Frustrating spins 3/2 on a 7-site fragment of the triangular lattice

All 7 sites have spin s = 3/2. H = Σ J Sᵢ·Sⱼ over 8 bonds:
J = 1 on 1–4, 2–3, 2–4, 4–5, 4–6, 6–7
J = x on 1–2, 5–6
As x rises from 0, bound the first point x* at which the ground state's total spin changes.

Bounds are rounded outwards (lower ones down, upper ones up), and the intercepts and slopes of the states' lines are rounded up. Percentages come from the printed bounds.

Write H = A + xB. For x ≤ 0, Lieb–Mattis applies to the sublattices {1,2,5,6} and {3,4,7}, of spins 4×3/2 = 6 and 3×3/2 = 9/2, so S = 3/2. Let E be the lowest energy with S = 3/2, and F that of the other 10 sectors. Certified diagonalization (0.1 s) gives, at x = 0:
S | multiplets | energy ≥ | slope ⟨B⟩ ≤
1/2 | 210 | −15.224 | 2.693
3/2 | 364 | −16.655 | 3.959
5/2 | 426 | −16.023 | 3.740
7/2 | 400 | −15.080 | 3.539
9/2 | 315 | −13.680 | 3.552
The 6 sectors left out have energy ≥ −11.832.

Split B into solvable pieces:
  S₁·S₂ ≥ −(3/2)×(3/2 + 1) = −3.75; likewise S₅·S₆
So B ≥ −2×3.75 = −7.5. By Weyl, F ≥ −16.023 − 7.5x while E's state at x = 0 gives E ≤ −16.654 + 3.959x, so x* ≥ 0.631/11.459 ≥ 0.0550.

E and F are concave, so they lie above their chords and below their states' lines ⟨A⟩ + x⟨B⟩. The spin holds while one of E's lines is under F's chords, and has changed once one of F's lines is under E's chords. A coarse scan first finds the spin changed at x = 1, so start there.
x = 1: E ≥ −15.232 with line −12.331 − 2.899x, and F ≥ −15.261 (S = 1/2) with line −12.151 − 3.108x.
  −16.654 + 3.959x minus F's chord is −0.631 at 0 and 2.566 at 1, so x* ≥ 1×0.631/3.197 ≥ 0.19.
  −12.151 − 3.108x minus E's chord is 4.504 at 0 and −0.027 at 1, so x* ≤ 1×4.504/4.531 ≤ 1.00.
x = 0.5: E ≥ −14.976 with line −16.075 + 2.201x, and F ≥ −14.54 (S = 5/2) with line −15.31 + 1.543x.
  [0, 0.5] is safe: at worst, where two of E's lines meet at 0.579/1.758, −15.350 < −15.047.
  −16.075 + 2.201x minus F's chord is −0.4345 at 0.5 and 1.387 at 1, so x* ≥ 0.5 + 0.5×0.4345/1.8215 ≥ 0.61.
  −12.151 − 3.108x minus E's chord is 1.271 at 0.5 and −0.027 at 1, so x* ≤ 0.5 + 0.5×1.271/1.298 ≤ 0.99.
x = 0.8: E ≥ −14.802 with line −13.824 − 1.22x, and F ≥ −14.754 (S = 1/2) with line −13.237 − 1.895x.
  −16.075 + 2.201x minus F's chord is −0.4345 at 0.5 and 0.4398 at 0.8, so x* ≥ 0.5 + 0.3×0.4345/0.8743 ≥ 0.64.
  −12.151 − 3.108x minus E's chord is 0.1646 at 0.8 and −0.027 at 1, so x* ≤ 0.8 + 0.2×0.1646/0.1916 ≤ 0.98.
x = 0.7: E ≥ −14.739 with line −14.74 + 0.003x, and F ≥ −14.6 (S = 1/2) with line −13.781 − 1.169x.
  [0.5, 0.7] is safe: at worst, at 0.7, −14.737 < −14.600.
  [0.7, 0.8] is safe: at worst, at 0.8, −14.800 < −14.754.
  −13.824 − 1.22x minus F's chord is −0.046 at 0.8 and 0.217 at 1, so x* ≥ 0.8 + 0.2×0.046/0.263 ≥ 0.83.
x = 0.9: E ≥ −14.9746 with line −12.9957 − 2.1987x, and F ≥ −14.9768 (S = 1/2) with line −12.6777 − 2.5544x.
  −13.824 − 1.22x minus F's chord is −0.046 at 0.8 and 0.0548 at 0.9, so x* ≥ 0.8 + 0.1×0.046/0.1008 ≥ 0.845.
  −12.6777 − 2.5544x minus E's chord is 0.08078 at 0.8 and −0.00206 at 0.9, so x* ≤ 0.8 + 0.1×0.08078/0.08284 ≤ 0.898.
x = 0.87: E ≥ −14.9125 with line −13.2271 − 1.9371x, and F ≥ −14.9029 (S = 1/2) with line −12.8434 − 2.3671x.
  [0.8, 0.87] is safe: at worst, at 0.87, −14.912 < −14.903.
  −12.9957 − 2.1987x minus F's chord is −0.005669 at 0.87 and 0.00227 at 0.9, so x* ≥ 0.87 + 0.03×0.005669/0.007939 ≥ 0.8914.
  −12.6777 − 2.5544x minus E's chord is 0.012472 at 0.87 and −0.00206 at 0.9, so x* ≤ 0.87 + 0.03×0.012472/0.014532 ≤ 0.8958.
x = 0.894: E ≥ −14.9616 with line −13.0407 − 2.1485x, and F ≥ −14.9616 (S = 1/2) with line −12.7106 − 2.5177x.
  −13.0407 − 2.1485x minus F's chord is −0.006995 at 0.87 and 0.000141 at 0.894, so x* ≥ 0.87 + 0.024×0.006995/0.007136 ≥ 0.8935.
  −12.7106 − 2.5177x minus E's chord is 0.0001762 at 0.894 and −0.00193 at 0.9, so x* ≤ 0.894 + 0.006×0.0001762/0.0021062 ≤ 0.8946.

So 0.8935 ≤ x* ≤ 0.8946. The width is 0.12% of the lower end, and Weyl's bound reached 6.2% of that end. To first order in x, S = 1/2 would cross at (−15.224 + 16.655)/(3.959 − 2.693) ≈ 1.13. Classical spins start to cant near 0.500. Further diagonalization finds a ground state with S = 1/2 at x = 0.897 and 1; S = 5/2 at x = 1.5, 2 and 3; S = 1/2 at x = 5; S = 3/2 at x = 10.